Barta's bound for the Heisenberg model on a 9-site fragment of the simple cubic lattice

For 9 spins 1/2, H = Σ Sᵢ·Sⱼ over 10 bonds: 1–2, 1–4, 2–3, 2–5, 3–6, 4–5, 4–9, 5–6, 6–7, 7–8. Bound the lowest energy E with total Sᶻ = 1/2, and the step from E to the lowest energy with Sᶻ = 3/2.

Bounds are rounded outwards (lower ones down, upper ones up) unless marked “about”. Errors and the step's range come from the printed bounds.

Rotating the sublattice {2,4,6,8} by π about z (Marshall) makes every exchange element −1/2, so E ≥ min Hψ/ψ for any ψ > 0 on the 126 configurations with 4 spins down. By Lieb–Mattis the ground state has spin (5 − 4)/2 = 1/2, so E is its energy. If a counts antiparallel bonds, ψ = 1 has Hψ/ψ = 2.5 − a. As a is at most 10 and averages 10×2×4×5/(9×8) = 50/9, −7.5 ≤ E ≤ −3.055.

Take ψ = tᵃ with t = 1.34. Exchanging an antiparallel bond's spins adds −½t^(the change in a) to the diagonal energy. The worst configuration at each a:
a | configurations | down spins of the worst | Hψ/ψ
10 | 1 | {2,4,6,8} | −2.5 − ½(t⁻¹ + t⁻² + 5t⁻³ + 3t⁻⁴) ≥ −4.656
9 | 2 | {2,4,6,7} | −2 − ½(t + t⁻¹ + 2t⁻² + 3t⁻³ + 2t⁻⁴) ≥ −4.534
8 | 8 | {3,4,5,7} | −1.5 − ½(t + 2 + 2t⁻¹ + t⁻² + 2t⁻³) ≥ −4.611
7 | 20 | {3,4,5,8} | −1 − ½(2t + 3 + 2t⁻¹) ≥ −4.587
6 | 31 | {2,4,5,8} | −0.5 − ½(t⁴ + 2t + 1 + 2t⁻¹) ≥ −4.699
5 | 36 | {4,5,6,7} | −½(t⁴ + t³ + 2t + 1) ≥ −4.656
4 | 19 | {1,2,3,8} | 0.5 − ½(t⁴ + 2t³ + t) ≥ −4.189
3 | 8 | {2,3,5,6} | 1 − ½(t⁴ + 2t³) ≥ −3.019
2 | 1 | {3,6,7,8} | 1.5 − ½(t⁴ + t³) ≥ −1.316
So E ≥ −4.699. Raising t worsens the row a = 6, and lowering it a = 10. Numerically, those values of a hold 16% and 22% of the true state's weight.

For comparison, H is the sum of the stars of 1 and 3 bonds around {2,4,6,8}, with the minima −(1 + 2)/4 and −(3 + 2)/4, so E ≥ −0.75 − 3×1.25 = −4.5.

The eigenvector certifies −4.20937 ≤ E ≤ −4.20936. Barta's and Rayleigh's bounds, each optimized, with parameters counted after symmetry and errors relative to that upper end:
  tᵃ (1 parameter): −4.676 (11%) and −3.962 (5.9%)
  a factor per bond and site (18 parameters): −4.387 (4.2%) and −4.154 (1.3%)
  + pairs at distance 2 (29 parameters): −4.327 (2.8%) and −4.191 (0.44%)
  + all pairs (35 parameters): −4.296 (2.1%) and −4.2031 (0.15%)
Rayleigh's best t is about 1.497, and at its unrounded value Barta's bound is about −6.2.

With 3 spins down, such functions give [−3.594, −3.5187]. So by them alone the step lies between −3.594 + 4.2031 = 0.6091 and −3.5187 + 4.296 = 0.7773. That sector's eigenvector certifies [−3.52604, −3.52603], and the two eigenvectors narrow the difference to [0.68332, 0.68334].